Three strictly correlated electrons in a dot of 14 squares

In the continuous plane, the density ρ is constant on unit squares, listed with their lowest corners: A (1,0) 0.25, B (2,0) 0.25, C (0,1) 0.25, D (1,1) 0.35, E (2,1) 0.35, F (3,1) 0.2, G (2,2) 0.15, H (3,2) 0.2, J (1,3) 0.3, K (2,3) 0.1, L (3,3) 0.15, M (1,4) 0.1, P (2,4) 0.15, Q (2,5) 0.2. Pairs at distance d repel with w = 1/d. V is the least mean repulsion of any plan, a joint distribution of the 3 positions with density ρ.

Bounds on V are rounded outwards (lower ones down, upper ones up). Gaps come from the printed numbers.

With ∫rρ = (6.55, 7) and ∫r²ρ = 39.80, the mean d² of a pair is at most (39.80 − 91.9/3) ≈ 9.17, which would need a fixed centre of mass. As w is falling and convex in d², V ≥ 0.990.

A plan on cell centres becomes a continuous one, with the same distances, when all particles slide together across their cells. This one gives V ≤ 1.204:
probability | cells | d² | repulsion, rounded
0.1 | AEJ | 2, 9, 5 | 0.7071 + 0.3333 + 0.4472 = 1.4876
0.15 | AHJ | 8, 9, 5 | 0.3536 + 0.3333 + 0.4472 = 1.1341
0.1 | BDK | 2, 9, 5 | 0.7071 + 0.3333 + 0.4472 = 1.4876
0.15 | BGQ | 4, 25, 9 | 0.5000 + 0.2000 + 0.3333 = 1.0333
0.15 | CEL | 4, 13, 5 | 0.5000 + 0.2774 + 0.4472 = 1.2246
0.1 | CEP | 4, 13, 9 | 0.5000 + 0.2774 + 0.3333 = 1.1107
0.05 | DFJ | 4, 4, 8 | 0.5000 + 0.5000 + 0.3536 = 1.3536
0.1 | DFM | 4, 9, 13 | 0.5000 + 0.3333 + 0.2774 = 1.1107
0.05 | DFP | 4, 10, 10 | 0.5000 + 0.3162 + 0.3162 = 1.1324
0.05 | DHQ | 5, 17, 10 | 0.4472 + 0.2425 + 0.3162 = 1.0059

For a lower bound, take any plan and round each coordinate up or down at random, independently and without bias, to a mesh of spacing h. That adds a variance of h²/6 on average, so if w″ ≤ κ the repulsion rises by at most κh²/6 for each pair and axis, or κh² in all. Lowering 1/d to (3c² − d²)/(2c³) for d < c makes κ = 2/c³. Whatever the plan, each cell's weight goes equally to its corners, giving node occupations m. So for any potential u on the nodes, the rounded plan costs at least the mesh bound, Σmu + min(repulsion − Σu), minimized over all their configurations. For h = 1 and c = 2.6, with an optimal u rounded:
y = 0, x = 1, 2, 3: m = 0.0625, 0.125, 0.0625; u = 0.225, 0.281, 0.252
y = 1, x = 0, 1, 2, 3, 4: m = 0.0625, 0.2125, 0.3, 0.2, 0.05; u = 0.219, 0.372, 0.465, 0.419, 0.265
y = 2, x = 0, 1, 2, 3, 4: m = 0.0625, 0.15, 0.2125, 0.225, 0.1; u = 0.247, 0.441, 0.54, 0.494, 0.324
y = 3, x = 1, 2, 3, 4: m = 0.075, 0.1375, 0.15, 0.0875; u = 0.373, 0.488, 0.447, 0.291
y = 4, x = 1, 2, 3, 4: m = 0.1, 0.1625, 0.1, 0.0375; u = 0.248, 0.307, 0.28, 0.186
y = 5, x = 1, 2, 3: m = 0.025, 0.1125, 0.0875; u = 0.098, 0.145, 0.12
y = 6, x = 2, 3: m = 0.05, 0.05; u = 0.011, 0
Rounded down, Σmu is 1.0611 and the minimum is −0.0191, with particles at (3, 0), (0, 2) and (3, 3).

Finer meshes, with upper bounds from sliding plans across cells of side h (the best of which stands for V in gap/V), give
h | nodes | c | mesh bound | κh², rounded up | V ≥ | V ≤ | gap/V | time
1 | 26 | 2.6 | 1.042 | 0.114 | 0.928 | 1.204 | 24% | 0.03 s
1/2 | 79 | 2.3 | 1.093 | 0.042 | 1.051 | 1.149 | 8.6% | 0.1 s
1/3 | 160 | 2.2 | 1.106 | 0.021 | 1.085 | 1.140 | 4.8% | 0.6 s
1/4 | 269 | 2.1 | 1.114 | 0.014 | 1.100 | 1.137 | 3.3% | 2 s

Averages over the finest plan (uncertified):
one electron in | the others' centre | nearest neighbour
A, around (1.5, 0.5) | (2.4, 3.0) | 2.2
B, around (2.5, 0.5) | (2.2, 3.1) | 2.1
C, around (0.5, 1.5) | (2.7, 2.4) | 2.2
D, around (1.5, 1.5) | (2.7, 2.9) | 2.1
E, around (2.5, 1.5) | (1.8, 2.6) | 2.1
F, around (3.5, 1.5) | (1.6, 2.6) | 2.2
G, around (2.5, 2.5) | (2.1, 2.9) | 2.1
H, around (3.5, 2.5) | (1.6, 2.4) | 2.2
J, around (1.5, 3.5) | (2.6, 1.5) | 2.4
K, around (2.5, 3.5) | (1.6, 1.3) | 2.4
L, around (3.5, 3.5) | (1.6, 1.5) | 2.5
M, around (1.5, 4.5) | (2.5, 1.6) | 2.9
P, around (2.5, 4.5) | (2.1, 1.2) | 2.9
Q, around (2.5, 5.5) | (2.1, 1.6) | 3.3